Onsager's bound for 47 ions in a round harmonic trap

47 classical point ions move in three dimensions: 25 of kind A (charge q = 1, stiffness s = 1), 12 of kind B (charge q = 1, stiffness s = 4) and 10 of kind C (charge q = 2, stiffness s = 8). A pair at distance r has the energy qq′/r, and the trap gives each particle qsρ²/2, where ρ is its distance from the centre. A charge 10 of the same sign is fixed at the centre. Enclose the lowest energy E₀.

Bounds are rounded outwards (lower ones down, upper ones up). Percentage gaps come from the printed bounds.

Onsager's idea is to smear each charge over a ball of radius a. By Newton's theorem that can only lower the repulsions, and it adds the self-energy 3q²/(5a). The result is a charged fluid, whose energy is convex in its density, so it can't lie below the fluid's equilibrium.

The fluid. A layer that encloses the charge y balances at ρ³ = y/s, and adds (3/2)(sy²)^(1/3) per unit charge, whose integral is 0.9(sy⁵)^(1/3). Stiffer kinds lie inside, with empty gaps between them.
kind | y | ρ | energy
C | 10 to 30 | 1.077 to 1.554 | 437.82
B | 30 to 42 | 1.957 to 2.19 | 311.20
A | 42 to 67 | 3.476 to 4.062 | 537.99
The total is 1287.01.

Smearing also raises a particle's trap energy by (3/10)qsa². The two costs are least at a³ = q/s, when the ball has the fluid's density, and then total 0.9q²/a. The table uses the unrounded a.
kind | a | cost each | cost in all
A | 1 | 0.9 | 22.50
B | 0.63 | 1.42866 | 17.14
C | 0.63 | 5.71464 | 57.15
Subtracting 96.79 gives E₀ ≥ 1190.2.

The best of 300 numerical descents gives 1190.2 ≤ E₀ ≤ 1208.1. Its particles lie at these ρ:
kind | fluid | crystal | 2a | median distance to the nearest particle of any kind
A | 3.48–4.06 | 25 at 3.70–3.74 | 2.00 | 2.14
B | 1.96–2.19 | 12 at 1.98–1.99 | 1.26 | 1.33
C | 1.08–1.55 | 10 at 1.28–1.32 | 1.26 | 1.29

No two balls overlap in it, so the whole gap is the smeared crystal's energy above the fluid's. Relative to the correlation energy, 78.91, by which the crystal undercuts the 1287.01 of the fluid, the gap is 23%. Other shapes, each at its best size, do no better:
smearing | lower bound | gap
hollow spheres | 1185.3 | 29%
Gaussian clouds | 1186.9 | 27%
balls of one radius, 0.691 | 1186.7 | 27%

By the virial theorem the trap holds a third of E₀, so in any ground state its energy is between 396.7 and 402.7.